24 spin-polarized electrons on Haldane's sphere at 2l = 36 with Coulomb repulsion in graphene's n = 1 level

N = 24 spin-polarized electrons share the 37 orbitals of one Landau level on a sphere, a finite shell with l = 18. That is the value 2l = (3/2) N of the conjugate Laughlin ν = 2/3 state. With n_m the number of pairs of angular momentum 2l − m (m odd), and Haldane's pseudopotentials V_m as coefficients,
H = 0.52 n₁ + 0.3149 n₃ + 0.2445 n₅ + 0.2091 n₇ + 0.1871 n₉ + 0.1719 n₁₁ + 0.1607 n₁₃ + 0.1521 n₁₅ + 0.1454 n₁₇ + 0.14 n₁₉ + 0.1357 n₂₁ + 0.1323 n₂₃ + 0.1295 n₂₅ + 0.1273 n₂₇ + 0.1255 n₂₉ + 0.1243 n₃₁ + 0.1234 n₃₃ + 0.123 n₃₅.
These are the rounded values for 1/r (in units of e²/εℓ) in graphene's n = 1 level (equal parts of n = 0 and n = 1), with r the chord in magnetic lengths ℓ and radius √(35/2). There is no neutralizing background. Bound the ground-state energy E.

Bounds are rounded outwards (lower ones down, upper ones up), and the certificate's constant down. Gaps come from the printed numbers, and the shares of the excess are rounded to sum to 100%.

The 18 numbers n_m ≥ 0 sum to 276. Spread evenly over the pair states they give 60.976, the mean energy of all 3.6×10⁹ states. The occupations 0111111100000011111111111000001111110 of the L_z orbitals give E ≤ 59.528. An unrestricted determinant (0.5 s) gives E ≤ 59.248. Gaps to the best upper bound are given as shares of the 1.728 gained below that mean.

Minimizing ⟨H⟩ over mean n_m, under conditions that every state obeys, bounds E from below. The rank-k density multipole has the square G_k = 24 + 2 Σ R_k(m) n_m ≥ 0, where the 6j symbol in R_k(m) = 37(−1)^m{18 18 36−m; 18 18 k} makes it a polynomial in x = (36 − m)(37 − m)/684 − 1: R₁ = x, R₂ = (684 x² + x − 228)/455. The 13 holes form h_m = n_m − (11/37) w_m ≥ 0 pairs in a channel of w_m states, so n₁ ≥ 781/37, n₃ ≥ 737/37, n₅ ≥ 693/37 and so on.
With G₁ alone, the minimum 47.613 has n₉ = 588/53 and n₁₁ ≈ 264.91, where R₁ ≈ 0.105, −0.050 and G₁ = 0. Dually, with rounded multipliers, every V_m ≥ 0.1767 + 0.0981 R₁, and Σ R_k n_m ≥ −12, so E ≥ 276·0.1767 − 12·0.0981 ≥ 47.592.
With G₁ and G₂ alone, the minimum 51.850 has n₅ ≈ 1.94, n₇ ≈ 205.19 and n₃₅ ≈ 68.87, where R₂ ≈ −0.195, −0.389, 0.991 and G₁ = G₂ = 0. Dually, again with rounded multipliers, every V_m ≥ 0.1962 + 0.1332 R₁ + 0.0600 R₂, so E ≥ 276·0.1962 − 12·0.1932 ≥ 51.832.
With G₁, …, G₃ alone, the minimum 55.190 has n₃ ≈ 29.83, n₅ ≈ 111.32, n₁₉ ≈ 65.45 and n₂₁ ≈ 69.41, where R₃ ≈ −0.302, −0.450, 0.409, 0.293 and G₁ = G₂ = G₃ = 0.
With G₁, …, G₄ alone, the minimum 56.559 has n₃ ≈ 76.47, n₅ ≈ 33.96, n₁₅ ≈ 114.56, n₁₇ ≈ 21.33 and n₃₅ ≈ 29.69, where R₄ ≈ −0.435, −0.218, 0.035, −0.191, 0.971 and G₁ = G₂ = G₃ = G₄ = 0.
Each row gives the bound, and the multipole that its minimum violates most, both from unrounded n_m.
conditions | E ≥ | gap | worst multipole | time
G_k, k ≤ 1 | 47.613 | 673% | G₂ = −250 | <1 ms
G_k, k ≤ 2 | 51.850 | 428% | G₃ = −262 | 1 ms
G_k, k ≤ 3 | 55.190 | 235% | G₄ = −158 | 2 ms
G_k, k ≤ 4 | 56.559 | 156% | G₅ = −151 | 2 ms
G_k, k ≤ 5 | 57.620 | 94% | G₆ = −93 | 3 ms
G_k, k ≤ 6 | 58.029 | 71% | G₁₅ = −67 | 4 ms
G_k, k ≤ 8 | 58.084 | 67% | G₁₀ = −50 | 5 ms
G_k, k ≤ 10 | 58.090 | 67% | G₁₁ = −58 | 7 ms
G_k, k ≤ 12 | 58.110 | 66% | G₁₃ = −60 | 10 ms
G_k, k ≤ 16 | 58.195 | 61% | G₁₇ = −38 | 20 ms
G_k, k ≤ 20 | 58.256 | 57% | G₃₄ = −2.8 | 60 ms
G_k, k ≤ 28 | 58.257 | 57% | G₃₄ = −2.8 | 90 ms
G_k, k ≤ 36 | 58.259 | 57% | all ≥ 0 | 90 ms
all G_k, holes | 58.660 | 34% | all ≥ 0 | 0.2 s
Onsager's choice, subtracting the potential's own multipole expansion, gives 58.137 (gap 64%).

A rounded certificate for the full linear program subtracts
0.08467 G₁ + 0.05483 G₂ + 0.02877 G₃ + 0.0109 G₄ + 0.00221 G₅ + 0.00006 G₈ + 0.00096 G₁₆ + 0.00169 G₁₇ + 0.00196 G₁₈ + 0.00141 G₁₉ + 0.00022 G₂₉ + 0.08165 h₁ + 0.00038 h₉ + 0.00087 h₁₁ + 0.00006 h₂₁ + 0.00056 h₂₅ + 0.00041 h₃₁
from H, leaving the constant −2.755716 and pair energies ≥ 0.222515. So E ≥ 276·0.222515 − 2.755716 ≥ 58.658. The best trial state's excess of 0.590 over that sits, by unrounded values, in h₁ (31%), G₂ (19%), G₃ (18%), G₄ (10%), G₁ (10%) and G₅ (3%), with the other 9% in smaller terms. The unrounded certificate, which isn't printed, proves the stronger 58.660.

For cubic O, O†O + OO† has no three-body part, so it constrains the n_m too. Its positivity for O = a†a†a† (T1: 49 blocks up to 6×6, 0.2 s) gives 58.661 (gap 34%). Adding O = a†a†a (T2: 53 blocks up to 18×18, 0.4 s) gives 58.798 (gap 26%). In all, 58.798 ≤ E ≤ 59.248, with the lower bound from the run with T2, whose own certificate isn't printed.

The mean n_m for m ≤ 19 at each optimum, and the structure factor from all the unrounded n_m (uncertified):
m | x | spread evenly | linear program | + T1, T2 | best trial
1 | 0.84 | 29.42 | 21.11 | 21.11 | 23.37
3 | 0.64 | 27.77 | 25.35 | 31.29 | 29.19
5 | 0.45 | 26.11 | 44.49 | 30.55 | 29.92
7 | 0.27 | 24.45 | 20.57 | 24.62 | 24.84
9 | 0.11 | 22.79 | 16.35 | 20.87 | 20.88
11 | −0.05 | 21.14 | 15.16 | 19.77 | 19.72
13 | −0.19 | 19.48 | 16.64 | 19.60 | 19.75
15 | −0.32 | 17.82 | 28.31 | 19.02 | 19.32
17 | −0.44 | 16.16 | 19.87 | 17.58 | 17.79
19 | −0.55 | 14.50 | 17.72 | 15.42 | 15.43
G_k/24 for k = 1, …, 12, linear program: 0, 0, 0, 0, 0, 2.07, 0.89, 0, 0.11, 0.53, 0.39, 0.92.
+ T1, T2: 0.00, 0.01, 0.04, 0.12, 0.40, 1.01, 0.78, 0.63, 0.56, 0.51, 0.47, 0.42.
Best trial: 0.03, 0.08, 0.15, 0.23, 0.34, 0.94, 0.62, 0.48, 0.47, 0.49, 0.46, 0.44.

Adding ⟨H⟩ ≤ 59.248 and extremizing each quantity proves that every ground state has 21.10 ≤ ⟨n₁⟩ ≤ 25.30, 21.36 ≤ ⟨n₃⟩ ≤ 38.35, 2.96 ≤ ⟨G₆⟩ ≤ 39.45 and G₁ ≤ 5.19. As L(L + 1) = 342 G₁, its angular momentum is L ≤ 41, out of a possible 156.